Ground-state bootstrap of a loop of three Josephson junctions

Superconducting islands 1 and 2 and the ground, 0, are joined by the junctions 1–0 (area 0.5), 1–2 and 2–0. A junction of the default area, 1, has capacitance C and Josephson energy 6, in units of e²/2C. A further capacitance 2C joins 2–0. H = 4nᵀc⁻¹n + V, where c is the capacitance matrix in units of C, nⱼ = −i ∂/∂φⱼ counts Cooper pairs, with no cut-off, and
  V = −3 cos φ₁ − 6 cos φ₂ − 6 cos(φ₁ − φ₂).
Bound the ground energy E₀ on both sides.

Bounds, including derived ones, are rounded outwards (lower ones down, upper ones up). Gaps and growth factors come from the printed numbers.

Here c = [1.5, −1; −1, 4], so the charging energy is 3.2n₁² + 1.6n₁n₂ + 1.2n₂². The ground state is invariant under (φ₁, φ₂) → (−φ₁, −φ₂). For an angle θ, write i[H, θ] = 2κm with [θ, m] = i, and V′ = i[m, V]. The stationarity of m sin tθ is the recursion 2κt⟨m cos tθ m⟩ = ⟨V′ sin tθ⟩ − ½κt³⟨cos tθ⟩. For instance, at t = 1:
  θ = φ₁: κ = 3.2, m = n₁ + 0.25n₂, V′ = 3 sin φ₁ + 1.5 sin φ₂ + 4.5 sin(φ₁ − φ₂)
    ⟨m cos θ m⟩ = (30 − 32⟨cos φ₁⟩ + 45⟨cos φ₂⟩ − 30⟨cos 2φ₁⟩ − 15⟨cos(φ₁ + φ₂)⟩ + 15⟨cos(φ₁ − φ₂)⟩ − 45⟨cos(2φ₁ − φ₂)⟩)/128
  θ = φ₁ − φ₂: κ = 2.8, m = (6n₁ − n₂)/7, V′ = (18 sin φ₁ − 6 sin φ₂ + 42 sin(φ₁ − φ₂))/7
    ⟨m cos θ m⟩ = (105 + 15⟨cos φ₁⟩ + 45⟨cos φ₂⟩ − 49⟨cos(φ₁ − φ₂)⟩ − 45⟨cos(2φ₁ − φ₂)⟩ − 15⟨cos(φ₁ − 2φ₂)⟩ − 105⟨cos(2φ₁ − 2φ₂)⟩)/196
  θ = φ₂: κ = 1.2, m = (2n₁ + 3n₂)/3, V′ = 2 sin φ₁ + 6 sin φ₂ − 2 sin(φ₁ − φ₂)
    ⟨m cos θ m⟩ = (15 + 5⟨cos φ₁⟩ − 3⟨cos φ₂⟩ − 5⟨cos(φ₁ + φ₂)⟩ + 5⟨cos(φ₁ − φ₂)⟩ − 15⟨cos 2φ₂⟩ − 5⟨cos(φ₁ − 2φ₂)⟩)/12

For a real periodic F, H is the local energy ε = (H exp F)/exp F plus a positive form in the operators ∂ⱼ − ∂ⱼF. Take
  F = 0.4 cos φ₁ + 1.5 cos φ₂ + 0.8 cos(φ₁ − φ₂)
  ∂₁F = −0.4 sin φ₁ − 0.8 sin(φ₁ − φ₂)
  ∂₂F = −1.5 sin φ₂ + 0.8 sin(φ₁ − φ₂)
  ε = −2.502 − 2.2 cos φ₁ − 4.968 cos φ₂ + 0.256 cos 2φ₁ + 0.48 cos(φ₁ + φ₂) − 4.24 cos(φ₁ − φ₂) + 1.35 cos 2φ₂ + 0.768 cos(2φ₁ − φ₂) + 0.48 cos(φ₁ − 2φ₂) + 0.896 cos(2φ₁ − 2φ₂)
A sum of squares proves ε ≥ −10.11, so E₀ ≥ −10.11. With more harmonics,
  F = 0.44 cos φ₁ + 1.8 cos φ₂ + 1.04 cos(φ₁ − φ₂) − 0.1 cos 2φ₂ − 0.03 cos(2φ₁ − φ₂) − 0.05 cos(2φ₁ − 2φ₂)
  ε = −3.81086 − 2.17856 cos φ₁ − 4.52184 cos φ₂ + 0.28016 cos 2φ₁ + 0.7168 cos(φ₁ + φ₂) − 3.35648 cos(φ₁ − φ₂) + 1.464 cos 2φ₂ + 0.0024 cos(2φ₁ + φ₂) + 0.84624 cos(2φ₁ − φ₂) − 0.0704 cos(φ₁ + 2φ₂) + 0.9248 cos(φ₁ − 2φ₂) − 0.432 cos 3φ₂ − 0.07392 cos(3φ₁ − φ₂) + 0.97584 cos(2φ₁ − 2φ₂) − 0.0832 cos(φ₁ − 3φ₂) + 0.024 cos 4φ₂ − 0.26784 cos(3φ₁ − 2φ₂) − 0.0744 cos(2φ₁ − 3φ₂) + 0.00486 cos(4φ₁ − 2φ₂) − 0.2912 cos(3φ₁ − 3φ₂) + 0.008 cos(2φ₁ − 4φ₂) + 0.0156 cos(4φ₁ − 3φ₂) + 0.014 cos(4φ₁ − 4φ₂)
Now ε ≥ −9.89, so E₀ ≥ −9.89.

At level L, an operator O combines products of up to L of V's exponentials, and of up to L − 1 with one nⱼ. Every state has ⟨O†O⟩ ≥ 0, and the ground state is stationary and has ⟨O†[H, O]⟩ ≥ 0 too. The least and greatest ⟨H⟩ that they allow bound E₀, by exactly checked semidefinite duals. The gap is from the lower bound to the best trial energy, relative to the zero-point energy, E₀ − min V ≈ 5.36.

L | operators | lower, from ⟨O†O⟩ alone | lower | upper | gap | seconds
1 | 9 | −10.09 | −10.02 | none | 0.070 | 0.06
2 | 33 | −9.670 | −9.6496 | −8.55 | 0.0012 | 0.3
3 | 75 | −9.6479 | −9.64342 | −9.585 | 2.3×10⁻⁵ | 5
4 | 135 | −9.6446 | −9.6433052 | −9.620 | 1.3×10⁻⁶ | 38

Trial states give E₀ ≤ −8.96 (a product state) and E₀ ≤ −9.6432984 (all |nⱼ| ≤ 15). With constraints left out at level 2:

restriction | lower | distance from the best trial energy grows by
no exponential multiplies an nⱼ | −9.724 | ×13
only multiples of one term's angle | −9.6505 | ×1.1
no product of two exponentials | −9.681 | ×6.0
no new operator uses φ₁ | −9.6519 | ×1.4
no new operator uses φ₂ | −9.659 | ×2.5

The constraints bound other means too. The last two columns are uncertified.

mean of | certified at level 2, with ⟨H⟩ ≤ the trial energy | an optimum of ⟨O†O⟩ ≥ 0 at level 1 | product state
cos φ₁ | [0.7491, 0.7529] | 0.75 | 0.78
cos(φ₁ − φ₂) | [0.7889, 0.7928] | 0.79 | 0.69
cos φ₂ | [0.8596, 0.8612] | 0.86 | 0.88
n₁² | [0.563, 0.577] | 0.46 | 0.49
n₁n₂ | [−0.3885, −0.3797] | −0.31 | 0 within 10⁻⁴
n₂² | [1.0883, 1.0968] | 0.94 | 0.99

O = −0.1 sin φ₁ − sin φ₂ + 0.1 sin(φ₁ − φ₂) has zero mean, ⟨O[H, O]⟩ ≤ 1.102 and ⟨O²⟩ ≥ 0.265, so E₁ − E₀ ≤ 4.159 (diagonalization gives 3.993). With a flux phase of π/2 on junction 1–2 instead, level 2 and a trial state put E₀ in [−8.2769, −8.2722], higher by at least 1.36. With a flux phase of π on junction 1–2 instead, level 2 and a trial state put E₀ in [−5.7870, −5.7818], higher by at least 3.85. The harmonic approximation min V + ½Σω, with min V ≈ −15 and ω ≈ 4.38, 6.93, gives −9.345, which is provably too high.